The saturation field of a spin-½ Heisenberg strip with two sites, one triangle and five squares per cell

Each cell n ∈ ℤ has spins aₙ and bₙ of length ½ (ħ = 1), and

H = H₀ − h Sᶻ_total, with H₀ = Σₙ [−aₙ·aₙ₊₁ − aₙ·bₙ₊₁ − bₙ·aₙ₊₂ + 2 aₙ·aₙ₊₂ − bₙ·bₙ₊₂].

Bracket h_sat, the least h at which the polarized state is a ground state.

Bounds and percentage ranges are rounded outwards (lower ends down, upper ends up), but values after ≈ are rounded to the nearest. Excesses come from the printed numbers.

The polarized state has ⟨H₀⟩ = −4 × 1/4 + 2 × 1/4 = −0.5 per cell. A magnon (one spin lowered by a step) of momentum k costs an eigenvalue of h + T, where the Hermitian matrix T has

T_aa = −cos k + 2 cos 2k, T_bb = 2 − cos 2k, T_ab = −0.5 (e^(ik) + e^(−2ik)).

With u = cos k, det(h + T) = h² + 2u²h − uh + h − 8u⁴ + 16u² − 1.5u − 6.5. This is h(h + 2) at k = 0 and (h + 1)(h + 3) at k = π. Over all k, the largest root in h occurs at k ≈ 0.471π. Below it a magnon lowers the energy, so h_sat ≥ h₁ ≈ 2.12927.

For each spin let ν = ½ − Sᶻ and β = S⁺. Then, summing the quadratic form over sites, H = const + β†(h + T)β + V, with

V = Σₙ [−ν(aₙ)ν(aₙ₊₁) − ν(aₙ)ν(bₙ₊₁) − ν(bₙ)ν(aₙ₊₂) + 2 ν(aₙ)ν(aₙ₊₂) − ν(bₙ)ν(bₙ₊₂)].

Magnons attract through ν(aₙ)ν(aₙ₊₁), ν(aₙ)ν(bₙ₊₁), ν(bₙ)ν(aₙ₊₂) and ν(bₙ)ν(bₙ₊₂), so h₁ might not suffice.

N magnons that change H₀ by E prove h_sat ≥ −E/N. On Bloch sums of the magnon pairs a₁b₁, a₁a₂, a₁a₄ and a₁a₆ with momentum π, H₀ changes by [[2, 0.5, 0, 0], [0.5, −3, 2, 0], [0, 2, 0, 2], [0, 0, 2, 0]], with lowest level at most −4.2492, so h_sat ≥ 2.1246, not yet above h₁. Each row below limits the span from the first magnon to the last, in sites ordered a₁, b₁, a₂, …, which cramps the larger N.

N | greatest span | states | momentum | mean span | h_sat ≥ | above h₁?
2 | 48 | 96 | π | 5.2 | 2.2610 | yes
3 | 24 | 552 | 0.54π | 14.6 | 2.0996 | no
4 | 16 | 1120 | 0 | 12.4 | 1.8069 | no
5 | 12 | 990 | 0 | 10.0 | 1.0788 | no
6 | 12 | 1584 | 0 | 10.1 | 0.8438 | no

The two magnons favour a₁a₂ (54%), a₁a₄ (24%) and a₁a₆ (11%), with the rest spread over other configurations.

From above, H is the sum of the translates of

K = −(1/2) (a₁·a₂ + a₂·a₃ + a₁·b₂ + a₂·b₃) − b₁·a₃ + 2 a₁·a₃ − b₁·b₃ − h[(1/3) (aᶻ₁ + aᶻ₂ + aᶻ₃ + bᶻ₁ + bᶻ₂ + bᶻ₃)],

whose polarized state lies below all its states with 1, 2, 3 and 4 magnons beyond h ≈ 4.353, 2.246, 1.498 and 1.123 respectively (no larger number needs more than the highest of these), so h_sat ≤ 4.353. Longer runs of sites, and added terms that cancel between translates, give these upper bounds:

best cluster tried of each length | equal shares | best terms added | excess over 2.2610 | time
a₁…b₃ | 4.353 | 2.592 | 15% | 0.09 s
b₁…b₄ | 4.617 | 2.590 | 15% | 0.1 s
a₁…b₄ | 2.697 | 2.590 | 15% | 0.3 s
a₁…a₅ | 2.833 | 2.444 | 8.1% | 2 s

So 2.2610 ≤ h_sat ≤ 2.444, which exceeds h₁ by 6.1 to 14.8%. The lower bound comes from the row with N = 2 and greatest span 48, and the upper from the row a₁…a₅, by separate certificates that are not printed.

With coupling g on aₙ·aₙ₊₁ + aₙ·bₙ₊₁ + bₙ·aₙ₊₂ + bₙ·bₙ₊₂, and 2, 3 and 4 magnons kept within spans of only 32, 16 and 10 sites, which can understate or hide their binding:

g | h₁ | reached at | from 2 to 4 magnons | best upper bound on a₁…b₄
−0.25 | 3.5106 | k ≈ 0.491π | no clear gain | 3.6322
−0.5 | 3.0385 | k ≈ 0.483π | 3.0719 (N = 2) | 3.2762
−1.5 | 1.2499 | k ≈ 0.462π | 1.5066 (N = 2) | 1.9264
−2 | 0.3890 | k ≈ 0.454π | 0.7907 (N = 2) | 1.2793